15 strictly correlated electrons in a dome-shaped cloud with a Gaussian core

In continuous three-dimensional space, 15 electrons have a density ρ that is the sum of a part ∝ exp(−r²), holding 3, and a part ∝ (1 − r²/36)³ for r < 6, holding 12. Pairs at distance d repel with w = 1/d. V is the least mean repulsion of any plan, a joint distribution of the 15 positions with density ρ.

Bounds on V are rounded outwards (lower ones down, upper ones up), and percentages come from the printed numbers unless stated otherwise. Each ⟨1/r⟩_k is rounded up.

A simple plan puts electron k in the k-th concentric shell of unit charge, in a random direction. By Newton's theorem it sees the inner ones as central charges, so V ≤ Σ(k − 1)⟨1/r⟩_k ≤ 1·1.05 + 2·0.811 + 3·0.664 + 4·0.560 + 5·0.484 + 6·0.428 + 7·0.386 + 8·0.352 + 9·0.325 + 10·0.301 + 11·0.280 + 12·0.259 + 13·0.238 + 14·0.210 ≤ 35.6.

Upper bounds. The mean number N(r) within r is 1, 2, … at r = 0.807, 1.10, 1.37, 1.65, 1.93, 2.21, 2.47, 2.72, 2.96, 3.20, 3.45, 3.72, 4.03, 4.43. Cut ρ into 1500 thin shells of equal weight, deal them into 100 equally likely configurations, optimize each one's angles and rotate it at random. Placing electrons at N(r) = t, 1 + t, 2 + t, … for 0 < t < 1 gives V ≤ 31.110, the zigzag t, 2 − t, 2 + t, 4 − t, 4 + t, … gives 31.057, and annealing the deal gives 31.045 (6 s).

Lower bounds. Suppose w ≥ g = u(r) + u(r′) + Σ_{l≤L} K_l(r, r′) P_l(cos θ) at all radii and mutual angles θ, where each kernel K_l is positive semidefinite. Summed over all pairs and self-pairs, its term is a sum of squared multipole moments, which average at least those of ρ (zero for l > 0). So V ≥ 14∫ρu + ½∬ρρK₀ − ½Σ∫ρK_l(r, r). A semidefinite program finds g in 20 radial splines, and interval arithmetic checks it everywhere, lowering it slightly where needed. Gaps to the best plan are relative to its repulsion:
L | unknowns | V ≥ | gap | time | g at r = r′ = 2.6
0 | 210 | 23.038 | 26% | 4 s | 0.192
1 | 420 | 29.468 | 5.1% | 5 s | 0.271 + 0.117 cos θ
2 | 630 | 30.601 | 1.4% | 7 s | 0.295 + 0.152 cos θ + 0.049 P₂
3 | 840 | 30.984 | 0.20% | 9 s | 0.312 + 0.184 cos θ + 0.085 P₂ + 0.029 P₃
4 | 1050 | 31.013 | 0.10% | 10 s | 0.317 + 0.195 cos θ + 0.100 P₂ + 0.039 P₃ + 0.009 P₄
6 | 1470 | 31.014 | 0.10% | 13 s | 0.317 + 0.194 cos θ + 0.100 P₂ + 0.039 P₃ + 0.009 P₄
Terms of g under 0.0005 in size are left out.

So 31.014 ≤ V ≤ 31.045. What follows is uncertified. In the best plan, multipole fluctuations account for 5% of the unrounded gap (l = 0), 5% (l = 1), 6% (l = 2), 5% (l = 3) and 4% (l = 4). The rest is any other l, w − g on the plan's pairs, and discretization.

The bound's derivative approximates the Kantorovich potential v = δV/δρ; a trap −v would balance the repulsion. The last three columns are averages over the best plan, for an electron at r and for the count within r:
r | N(r) | ρ | v − v(5) | r² × outward force | distance to nearest neighbour | count's variance
0.44 | 0.20 | 0.53 | 3.85 | 0.12 | 1.4 | 0.2
0.66 | 0.61 | 0.43 | 3.68 | 0.37 | 1.5 | 0.2
1.1 | 1.99 | 0.24 | 3.23 | 1.32 | 1.5 | 0.3
1.6 | 3.82 | 0.11 | 2.67 | 2.85 | 1.7 | 0.2
2 | 5.24 | 0.071 | 2.23 | 4.28 | 1.9 | 0.7
2.4 | 6.72 | 0.053 | 1.82 | 5.73 | 2.1 | 0.5
2.8 | 8.32 | 0.042 | 1.45 | 7.05 | 2.4 | 1.5
3.2 | 9.98 | 0.032 | 1.11 | 8.20 | 2.6 | 1.7
3.5 | 11.18 | 0.025 | 0.879 | 8.94 | 2.8 | 0.4
4 | 12.91 | 0.015 | 0.540 | 9.99 | 3.1 | 1.9
4.7 | 14.45 | 0.0050 | 0.145 | 11.24 | 3.4 | 0.4
5 | 14.78 | 0.0025 | 0 | 11.58 | 3.6 | 0.2

How closely the rounded series for g follow w at r = r′ = 2.6 (rounded and not yet lowered, they can slightly exceed it):
θ | w | L = 1 | L = 2 | L = 4 | L = 6
15° | 1.473 | 0.384 | 0.486 | 0.633 | 0.632
30° | 0.743 | 0.372 | 0.457 | 0.561 | 0.560
45° | 0.503 | 0.354 | 0.415 | 0.469 | 0.469
60° | 0.385 | 0.330 | 0.365 | 0.382 | 0.382
75° | 0.316 | 0.301 | 0.315 | 0.315 | 0.315
90° | 0.272 | 0.271 | 0.271 | 0.270 | 0.270
105° | 0.242 | 0.241 | 0.236 | 0.241 | 0.242
120° | 0.222 | 0.213 | 0.213 | 0.221 | 0.222
150° | 0.199 | 0.170 | 0.194 | 0.198 | 0.199
180° | 0.192 | 0.154 | 0.192 | 0.192 | 0.193

Each program's dual is a relaxed pair distribution. In any plan 15 + 2⟨Σ_{i<j} P_l(cos θ)⟩ is a mean square, but these distributions need to keep it nonnegative only for l ≤ L:
l | L = 1 | L = 2 | L = 4 | L = 6 | plan
1 | 0.1 | 0.05 | 0.1 | 0.1 | 0.2
2 | −85 | 1.3 | 0.3 | 0.3 | 0.6
3 | 34 | −76 | 5 | 5 | 5
4 | 84 | 89 | 4 | 4 | 4
5 | −8 | 4 | 18 | 15 | 20
6 | −34 | 62 | 50 | 53 | 38